Exactly solvable pieces for the SU(6) Heisenberg model on the anisotropic triangular lattice, J = (1, 3/4)

SU(6) spins, each with six colours, sit on the infinite anisotropic triangular lattice. Its 2D cell has one site (A), and A(0,1) is A shifted by (0,1) cells. Each cell's three bonds form two symmetry classes:
class 1, J₁ = 1: A–A(0,1), A–A(1,−1) (making a connected net)
class 2, J₂ = 3/4: A–A(1,0) (making chains)
H = Σ J Pᵢⱼ counts each bond once, and Pᵢⱼ swaps two sites' colours. Bound the ground-state energy per site, e.

Decimal bounds are rounded outwards (lower ones down, upper ones up). Gaps and percentages come from the printed numbers.

Let pₖ be the mean of ⟨P⟩ over class k. The classes have 2 and 1 bonds per site, so e = 2p₁ + (3/4)p₂. An operator inequality on a small piece, averaged over its symmetry copies, constrains p₁ and p₂ in any state. Minimizing e under such constraints gives a lower bound. A piece's sites are numbered as listed. The sum C of all swaps within a set equals Σ (column − row) over the boxes of its Young diagram, which has at most six rows, and subsets' diagrams combine by the Littlewood–Richardson rule. Diagrams are given by row lengths, in the order of the C terms.

Single bonds allow −1 ≤ p₁, p₂ ≤ 1, so e ≥ −11/4, with the optimum p = (−1, −1).

Stars.
(a) On the six-arm star {A, A(1,0), A(−1,0), A(0,1), A(0,−1), A(1,−1), A(−1,1)}, P₁₂+P₁₃+P₁₄+P₁₅+P₁₆+P₁₇ = C(1…7) − C(2…7) has minimum −5, at [2,1⁵] [2,1⁴] (C = −14, −9), and next −4, for example at [2,2,1³] [2,2,1,1] (C = −9, −5). Its bonds 1–4, 1–5, 1–6, 1–7 (class 1) and 1–2, 1–3 (class 2) give 4p₁ + 2p₂ ≥ −5, which the last optimum's −6 violates.
By p₁ ≥ −1 and (a), e = (1/2)p₁ + (3/8)(4p₁ + 2p₂) ≥ −1/2 − 15/8 = −19/8, now at p = (−1, −1/2).

Simplices gain nothing, as p = (−1, −1/2) still satisfies the one inequality kept for these pieces: 2p₁ + p₂ ≥ −3, from equal weights on the triangle {A, A(1,0), A(0,1)}.

Complete multipartite pieces gain nothing, as p = (−1, −1/2) still satisfies both inequalities kept for these pieces: 4p₁ ≥ −4, from equal weights on the square {A, A(1,0), A(0,1), A(1,−1)} (opposite corners first); and 2p₁ + 2p₂ ≥ −4, from equal weights on the square {A, A(0,1), A(1,0), A(−1,1)} (opposite corners first).

Pieces with weighted inner bonds.
(b) On the triangle {A, A(0,1), A(−1,1)}, 2(P₁₂+P₁₃) − P₂₃ = 2C(1…3) − 3C(2,3) has minimum −3, at [1³] [1,1] (C = −3, −1) and [2,1] [2] (C = 0, 1), and next 3, for example at [2,1] [1,1] (C = 0, −1). Its bonds 1–2, 1–3 (class 1) and 2–3 (class 2), counted with their weights, give 4p₁ − p₂ ≥ −3, which the last optimum's −7/2 violates.
By (a) and (b), e = (5/12)(4p₁ + 2p₂) + (1/12)(4p₁ − p₂) ≥ −25/12 − 1/4 = −7/3, now at p = (−11/12, −2/3).

Trial states give upper bounds.
A group of n sites, antisymmetrized in n colours, has P = −1 inside. Between groups of n and m sites with s colours in common, ⟨P⟩ = s/(nm).
Colour {A, A(−1,0), A(0,−1), A(1,−1), A(−1,1)} with 1,2,3,4,5 and {A(1,0), A(0,1), A(1,1), A(0,2), A(−1,2)} with 1,2,3,4,6, and repeat by (3,−1) and (2,−4). Then p₁ = (10 × (−1) + 10 × 4/25)/20 = −21/50 and p₂ = (4 × (−1) + 4 × 4/25 + 2 × 1/5)/10 = −37/125, so e ≤ −531/500 = −1.062.
Colour {A, A(−1,0), A(0,1), A(0,−1), A(−1,1), A(−1,2)} with 1,2,3,4,5,6, and repeat by (2,−2) and (1,2). Then p₁ = (7 × (−1) + 5 × 1/6)/12 = −37/72 and p₂ = (2 × (−1) + 4 × 1/6)/6 = −2/9, so e ≤ −43/36 < −1.1944.
Random colours have e = 11/24, and the second state gains 119/72 on that.

Each row keeps the pieces above it, except in the last column. Gaps run from the exact fractions above to the −43/36 of the second state, relative to that gain.
pieces added | inequalities kept for these pieces (the strongest for each left side) | e ≥ | gap | e ≥ from these and single bonds
single bonds | 4 | −2.7500 | 94% | −2.7500
stars | 6 | −2.3750 | 71% | −2.3750
simplices | 1 | −2.3750 | 71% | −2.7500
complete multipartite pieces | 2 | −2.3750 | 71% | −2.7500
pieces with weighted inner bonds | 30 | −2.3334 | 69% | −2.7500
Of the inequalities kept in all rows together, 34 aren't printed above, as no bound in the table needs them.

So −2.3334 ≤ e ≤ −1.1944. The second state leaves slack 5/2 in (a) and 7/6 in (b). Multiplied by 5/12 and 1/12, that is 91% and 9% of the gap of 41/36. With e ≤ −43/36, single bonds and the lettered inequalities force −0.917 ≤ p₁ ≤ −0.222; p₂ ≤ 0.245. Separable pairs have p₁ ≥ 0, so there are entangled bonds in class 1.

Varying J₂ alone needs no new inequality. The bound is then a broken line:
J₂ | optimal p | e ≥
0 to 1 | (−11/12, −2/3) | −11/6 − (2/3)J₂
1 to 2 | (−3/4, −1) | −3/2 − J₂